A Schur complement for the spin-1/2 XXZ model on a wheel with six spokes

The bonds ⟨ij⟩ are 1–2, 1–6, 1–7, 2–3, 2–7, 3–4, 3–7, 4–5, 4–7, 5–6, 5–7, 6–7. H = Σ J [Δ SᵢᶻSⱼᶻ − SᵢˣSⱼˣ − SᵢʸSⱼʸ], in the sector whose total Sᶻ is N below its maximum. Enclose the lowest eigenvalue E₀ for
  (a) N = 3; J = 4; Δ = 3
  (b) N = 3; J = 4; Δ = −2
  (c) N = 3; J = 4; Δ = 4

Bounds, including intermediate ones, are rounded outwards (lower ones down, upper ones up). Percentages come from the rounded numbers as printed.

(a) No off-diagonal element is positive, so by Perron–Frobenius some ground state is nonnegative and has every symmetry. Up to the site permutations (1 2 3 4 5 6) and (1 3)(4 6), the amplitudes (with their weights) are ψ₁ on ↓↓↓↑↑↑↑ (6), ψ₂ on ↓↓↑↓↑↑↑ (12), ψ₃ on ↓↓↑↑↑↑↓ (6), ψ₄ on ↓↑↓↑↓↑↑ (2), ψ₅ on ↓↑↓↑↑↑↓ (6), ψ₆ on ↓↑↑↓↑↑↓ (3). The weight w counts the configurations that share an amplitude. H is symmetric for the squared norm Σ wψ², and ⟨H⟩ = Σ wψ(Hψ)/Σ wψ². On the amplitudes, H acts as
  (Hψ)₁ = 6ψ₁ − 4ψ₂ − 4ψ₃ − 2ψ₅
  (Hψ)₂ = −2ψ₁ − 10ψ₂ − 2ψ₃ − 2ψ₄ − 2ψ₅ − 2ψ₆
  (Hψ)₃ = −4ψ₁ − 4ψ₂ − 4ψ₅
  (Hψ)₄ = −12ψ₂ − 18ψ₄ − 6ψ₅
  (Hψ)₅ = −2ψ₁ − 4ψ₂ − 4ψ₃ − 2ψ₄ − 12ψ₅ − 4ψ₆
  (Hψ)₆ = −8ψ₂ − 8ψ₅ − 12ψ₆

Single out ψ₄, which has the lowest diagonal entry. Call its index a, and write Hₐₖ for the coefficient of ψₖ in (Hψ)ₐ. The block Q of the other amplitudes has no positive off-diagonal element. So for any positive vector u, it exceeds the diagonal matrix of the ratios dₖ = (Qu)ₖ/uₖ by a sum of squares. Eliminating those amplitudes then proves H ≥ E, if E is below every dₖ and Σₖ HₐₖHₖₐ/(dₖ − E) ≤ Hₐₐ − E. With u = (4, 12, 6, 19, 20) the ratios are −43/2, −109/6, −70/3, −388/19, −122/5, and E = −24.61 passes:
  24/(−109/6 + 24.61) + 12/(−388/19 + 24.61) ≤ 6.5895 ≤ −18 + 24.61 = 6.61.

For an upper bound, ψ = (2, 6, 3, 20, 10, 10) has Hψ = (−44, −150, −72, −492, −240, −248) and ⟨H⟩ = (−528 − 10800 − 1296 − 19680 − 14400 − 7440)/(24 + 432 + 54 + 800 + 600 + 300) ≤ −24.4995. Second-order perturbation theory, Hₐₐ − Σₖ HₐₖHₖₐ/(Hₖₖ − Hₐₐ), gives −18 − 3 − 2 = −23, provably too high.

Hence −24.61 ≤ E₀ ≤ −24.4995, a gap of 1.7% of the trial energy's depth below the best unsymmetrized configuration (at −18). Numerically (uncertified) E₀ ≈ −24.5108, so the lower bound has 90% of the slack.

(b) Now
  (Hψ)₁ = −4ψ₁ − 4ψ₂ − 4ψ₃ − 2ψ₅
  (Hψ)₂ = −2ψ₁ − 2ψ₃ − 2ψ₄ − 2ψ₅ − 2ψ₆
  (Hψ)₃ = −4ψ₁ − 4ψ₂ − 4ψ₅
  (Hψ)₄ = −12ψ₂ + 12ψ₄ − 6ψ₅
  (Hψ)₅ = −2ψ₁ − 4ψ₂ − 4ψ₃ − 2ψ₄ + 8ψ₅ − 4ψ₆
  (Hψ)₆ = −8ψ₂ − 8ψ₅ + 8ψ₆

Single out ψ₁. With u = (1, …, 1) the ratios are −8, −8, −6, −6, −8, and E = −11.54 passes:
  8/(−8 + 11.54) + 16/(−8 + 11.54) + 4/(−6 + 11.54) ≤ 7.5017 ≤ −4 + 11.54 = 7.54.

With u = (7, 9, 6, 7, 6) the ratios are −8, −56/9, −9, −44/7, −32/3, and E = −10.96 passes:
  8/(−8 + 10.96) + 16/(−56/9 + 10.96) + 4/(−44/7 + 10.96) ≤ 6.9356 ≤ −4 + 10.96 = 6.96.

For an upper bound, ψ = (14, 9, 11, 7, 8, 7) has Hψ = (−152, −94, −124, −72, −86, −80) and ⟨H⟩ = (−12768 − 10152 − 8184 − 1008 − 4128 − 1680)/(1176 + 972 + 726 + 98 + 384 + 147) ≤ −10.8250. Second-order perturbation theory gives −4 − 2 − 4 − 1/3 ≈ −10.333, provably too high.

Hence −10.96 ≤ E₀ ≤ −10.8250, a gap of 2.0% of the trial energy's depth below the best unsymmetrized configuration (at −4). Numerically E₀ ≈ −10.8326, so the lower bound has 94% of the slack.

(c) Now
  (Hψ)₁ = 8ψ₁ − 4ψ₂ − 4ψ₃ − 2ψ₅
  (Hψ)₂ = −2ψ₁ − 12ψ₂ − 2ψ₃ − 2ψ₄ − 2ψ₅ − 2ψ₆
  (Hψ)₃ = −4ψ₁ − 4ψ₂ − 4ψ₅
  (Hψ)₄ = −12ψ₂ − 24ψ₄ − 6ψ₅
  (Hψ)₅ = −2ψ₁ − 4ψ₂ − 4ψ₃ − 2ψ₄ − 16ψ₅ − 4ψ₆
  (Hψ)₆ = −8ψ₂ − 8ψ₅ − 16ψ₆

Single out ψ₄. With u = (1, 3, 2, 5, 5) the ratios are −22, −62/3, −18, −122/5, −144/5, and E = −29.27 passes:
  24/(−62/3 + 29.27) + 12/(−122/5 + 29.27) ≤ 5.2537 ≤ −24 + 29.27 = 5.27.

With u = (3, 9, 4, 15, 15) the ratios are −58/3, −182/9, −27, −358/15, −144/5, and E = −29.05 passes:
  24/(−182/9 + 29.05) + 12/(−358/15 + 29.05) ≤ 5.0339 ≤ −24 + 29.05 = 5.05.

For an upper bound, ψ = (1, 5, 2, 22, 8, 8) has Hψ = (−36, −142, −56, −636, −234, −232) and ⟨H⟩ = (−216 − 8520 − 672 − 27984 − 11232 − 5568)/(6 + 300 + 24 + 968 + 384 + 192) ≤ −28.9178. Second-order perturbation theory gives −24 − 2 − 3/2 = −27.5, provably too high.

Hence −29.05 ≤ E₀ ≤ −28.9178, a gap of 2.7% of the trial energy's depth below the best unsymmetrized configuration (at −24). Numerically E₀ ≈ −28.9259, so the lower bound has 94% of the slack.